The head of the 1 ← 0 band of ⁷Li²⁸Si⁻

For the ³Σ⁻ state of ⁷Li²⁸Si⁻, with electron spin ignored, let ρ = r/(2.538 Å) > 0 be the scaled bond length and z = 1 − 1/ρ. At rotational quantum number J, in cm⁻¹,

H_J = 0.4666(−d²/dρ² + J(J + 1)/ρ²) + V, V = 64400z² − 61000z³ − 58000z⁴ − 7000z⁵ + 430000z⁶.

The constant B = 0.4666 belongs to the reduced mass 5.6093 u. V was fitted to B3LYP/def2-TZVPPD energies from 2.13 to 3.38 Å (rms error 1 cm⁻¹ about its unrounded minimum) and made to keep a single well outside that range; the rounded numbers define H_J.

Its eigenvalues are E(v, J), v = 0, 1, …. The R branch has lines R(J) = E(1, J + 1) − E(0, J). Find a J at which they stop rising and turn back, and prove it. All claims are about this model, not about experiment.

Bounds, including derived ones, are rounded outwards (lower ones down, upper ones up). Widths come from the rounded bounds, not all of which are printed.

An uncertified grid solution has rotational constants B₀ = 0.462913 and B₁ = 0.455507. With m = J + 1 the lines are then near 338.47 + 0.91842m − 0.007406m², highest at J ≈ 61.0. The centrifugal term −4Dm³, with D = 0.4666²/64400 = 3.38×10⁻⁶, moves this to 53.0, and the grid's own lines peak at J = 52. A proof needs opposite signs for

R(52) − R(51) = E(1, 53) − E(1, 52) − E(0, 52) + E(0, 51),
R(53) − R(52) = E(1, 54) − E(1, 53) − E(0, 53) + E(0, 52).

Upper bounds alone decide neither. Sharp lower bounds up to v = 1 need a rough one on v = 2. Sturm's theorem gives V ≥ 39200(z + 0.01)² − 11 on z < 1. This Kratzer potential has the exact levels 39200·1.01²·(1 − g/n²) − 11, with g = 39200/0.4666 = 84012.0017 and n = v + ½ + √(g + (J + ½)²). Hence E(2, 51) ≥ 1862.8 (n = 296.887927), E(2, 52) ≥ 1908.1 (n = 297.064512), E(2, 53) ≥ 1954.2 (n = 297.244384) and E(2, 54) ≥ 2001 (n = 297.427536).

At J = 53, the 2 functions ρ^(361 + k) exp(−350ρ), k = 0, 1, have Ritz values θ = 1469.45, 1786.67, rounded up. The residuals (H − θᵢ)φᵢ of the Ritz vectors have the Gram matrix

G ≈ [62.86, −14.57; −14.57, 230.3].

The distances to 1954.2 are d = 484.8, 167.5. Lehmann's lower bounds are the eigenvalues of the matrix form of Temple's formula,

θᵢδᵢⱼ − Gᵢⱼ/√(dᵢdⱼ) ≈ [1469.31, 0.05; 0.05, 1785.29],

namely E(0, 53) ≥ 1469.31 and E(1, 53) ≥ 1785.29.

The table's first two rows take their upper bounds from ρ^361 to ρ^362, times exp(−350ρ), and each later row adds one power at either end. Widths of enclosures are relative to 2B = 0.9332, the spacing of lines near the band's origin. Bounds that are not printed are kept to 7 decimals. Lehmann's times leave out optimizing the Kratzer potential and the exponents.

lower bounds | width of E(0, 53) | width of E(1, 53) | R(52) − R(51) | R(53) − R(52) | time
Kratzer | 3440% | 9600% | [−122, 122] | [−122, 122] | 300 ms
Lehmann, 2 functions | 15% | 148% | [−1.6, 1.6] | [−1.7, 1.7] | 20 ms
Lehmann, 4 functions | 0.18% | 145% | [−1.4, 1.4] | [−1.4, 1.4] | 30 ms
Lehmann, 6 functions | 0.015% | 0.28% | [0.0079, 0.0135] | [−0.0124, −0.0067] | 30 ms
Lehmann, 8 functions | 4.3×10⁻⁵% | 0.023% | [0.01047, 0.01086] | [−0.00981, −0.00932] | 40 ms
Lehmann, 10 functions | 1.1×10⁻⁵% | 0.00039% | [0.0106818, 0.0106888] | [−0.0095459, −0.0095379] | 40 ms

Both signs are first decided with 6 functions. The last row gives

J | E(0, J) | E(1, J + 1) | R(J)
51 | [1376.0926929, 1376.0926930] | [1740.1692380, 1740.1692412] | [364.0765450, 364.0765483]
52 | [1422.3271783, 1422.3271784] | [1786.4144085, 1786.4144121] | [364.0872301, 364.0872338]
53 | [1469.3751750, 1469.3751751] | [1833.4528630, 1833.4528672] | [364.0776879, 364.0776922]

So the R branch of ⁷Li²⁸Si⁻ turns back at J = 52, about 25.6 cm⁻¹ above the band's origin. The rigid estimate 61.0 is 9 lines too late, and the corrected one, 53.0, is 1 line too late.

Gaps and ratios use the printed bounds unless stated. Intermediate decimals and uncertified values are each rounded from full precision.